Stretching zero-point energy of 2-chloropropane

Consider the 7 bonds to hydrogen of 2-chloropropane (SMILES CC(C)Cl), leaving out all other motion: 1 is C–H (1.100 Å, a = 1.97 Å⁻¹); 2 and 3 are C–H (1.103 Å, a = 1.94 Å⁻¹); 4 and 5 are C–H (1.101 Å, a = 1.93 Å⁻¹); 6 and 7 are C–H (1.100 Å, a = 1.93 Å⁻¹). With Δrᵢ a bond's extension and aᵢ its Morse parameter, let xᵢ = aᵢΔrᵢ ∈ ℝ, pᵢ = −i∂/∂xᵢ and yᵢ = 1 − exp(−xᵢ). Wilson's kinetic matrix and B3LYP/def2-SVP force constants, rounded and without couplings under 0.4%, give symmetric matrices g and f. In cm⁻¹, H = p·gp + y·fy, with

p·gp = 70.4p₁² + 68.2(p₂² + p₃²) + 67.5(p₄² + p₅² + p₆² + p₇²) − 3.3(p₂p₄ + p₂p₆ + p₃p₅ + p₃p₇ + p₄p₆ + p₅p₇),
y·fy = 34100y₁² + 35000(y₂² + y₃²) + 35800(y₄² + y₅²) + 36200(y₆² + y₇²) + 280(y₂y₆ + y₃y₇).

Bound its lowest eigenvalue E. All claims are about this model, not about experiment.

Bounds, including any figure marked "at least", are rounded outwards (lower ones down, upper ones up); within lower bounds, ε and d·η/2 are rounded up, and the bonds' energies down. The percentages below come from the printed numbers.

Uncoupled, each bond would be a Morse oscillator with energy √(gᵢᵢfᵢᵢ) − gᵢᵢ/4, in all 1531.800 + 2·1527.942 + 2·1537.635 + 2·1546.295 = 10755.544. Since |2gᵢⱼpᵢpⱼ| ≤ ε(gᵢᵢpᵢ² + gⱼⱼpⱼ²) for ε = |gᵢⱼ|/√(gᵢᵢgⱼⱼ), and likewise for f, paying for the cross terms leaves the shares (1, 0.95, 0.95, 0.95, 0.95, 0.95, 0.95) of the gᵢᵢ and (1, 0.996, 0.996, 1, 1, 0.996, 0.996) of the fᵢᵢ. So E ≥ 1531.79 + 2·1486.65 + 2·1499.11 + 2·1504.5 = 10512.31, and with one quantum in bond 2 the next level is at least 13388.45.

Completing a square with any vector field F(x) gives p·gp ≥ div F − F·g⁻¹F. Take F = N(y − η) for a matrix N with diagonal d, so that div F = Σdᵢ(1 − yᵢ), and put η = f⁻¹d/2. What remains is a quadratic form, and

E ≥ tr N − d·η/2 whenever f − Nᵀg⁻¹N ⪰ 0.

For N = diag(1549.3, 1509.7, 1509.7, 1516, 1516, 1527.7, 1527.7) that matrix has the pivots 4.40, 1540, 1540, 1250, 1250, 10.6, 10.6, and E ≥ 10656.1 − 114.24. The choice N = √(gf) makes the matrix vanish. Its trace is half the sum of the harmonic frequencies 3033.7, 3033.7, 3098.8, 3133.5, 3133.5, 3156.5, 3156.5, which before their rounding is at least 10873.179. It has d = (1549.40, 1544.72, 1544.72, 1554.28, 1554.28, 1562.90, 1562.90) and η = (0.0227, 0.0220, 0.0220, 0.0217, 0.0217, 0.0215, 0.0215), whose unrounded values give d·η/2 ≤ 118.901.

From above, take the product of exp(−bᵢ(1 − mᵢ)xᵢ + bᵢyᵢ), with b = (22.01, 22.65, 22.65, 23.03, 23.03, 23.16, 23.16) and means ⟨y⟩ = m = (0.0227, 0.022, 0.022, 0.0217, 0.0217, 0.0215, 0.0215). Its energy is 5318.39 (kinetic) + 5318.52 (variances) + 118.90 (m·fm). Ritz's method multiplies it by polynomials in y. Each distance below is to the best opposite bound, 10754.290998 or 10754.291000, relative to the anharmonic correction 118.901.

method | bound | distance | time
N diagonal | ≥ 10541.86 | 179% | 30 ms
N on bonds that meet (19 entries) | ≥ 10754.278 | 0.011% | 30 ms
N full (49 entries) | ≥ 10754.278 | 0.011% | 8 ms
degree 0 (1 function) | ≤ 10755.9 | 1.4% | 40 ms
degree 2 (36 functions) | ≤ 10754.314 | 0.019% | 40 ms
degree 4 (330 functions) | ≤ 10754.291038 | 3.4×10⁻⁵% | 70 ms
degree 6 (1716 functions) | ≤ 10754.291000 | 1.7×10⁻⁶% | 100 ms

Temple's inequality, with the variance 0.002330 at degree 6 and the next level's bound 13388.45, gives E ≥ 10754.290998. That beats the full N. So 10754.290998 ≤ E ≤ 10754.291000 for 2-chloropropane, and the uncoupled value is too high by at least 1.2.

Forcing some entries of N to zero, and maximizing its trace again, shows what the 5 kinds of pair with the largest |NᵢⱼNⱼᵢ| are worth; the loss is the fall in the lower bound. Couplings are relative to the geometric mean of the diagonal, and the correlation of the y's is the Ritz state's.

pairs | bonds | in g | in f | correlation | loss
(4,6) (5,7) | C–H, C–H | −0.024 | 0 | −0.012 | 75
(2,4) (3,5) | C–H, C–H | −0.024 | 0 | −0.012 | 74
(2,6) (3,7) | C–H, C–H | −0.024 | 0.004 | −0.014 | 62
(2,3) | C–H, C–H | 0 | 0 | 0.000 | <0.3
(4,5) | C–H, C–H | 0 | 0 | 0.000 | <0.3

For other masses, recalculate the full N, and the Ritz value at degree 6 with b and m adapted to the new g. A deuteron on bond 1 makes g₁₁ = 37.97 and 10350.869 ≤ E ≤ 10350.882. A deuteron on bond 2 makes g₂₂ = 36.75 and 10350.969 ≤ E ≤ 10350.983. A deuteron on bond 4 makes g₄₄ = 36.37 and 10348.358 ≤ E ≤ 10348.371. A deuteron on bond 6 makes g₆₆ = 36.37 and 10346.008 ≤ E ≤ 10346.021. In this model deuterium therefore prefers bond 6 (C–H), by at least 2.3 cm⁻¹.

Gaps and ratios use the printed bounds unless stated. Intermediate decimals and uncertified values are each rounded from full precision. The final lower bound is from Temple's inequality.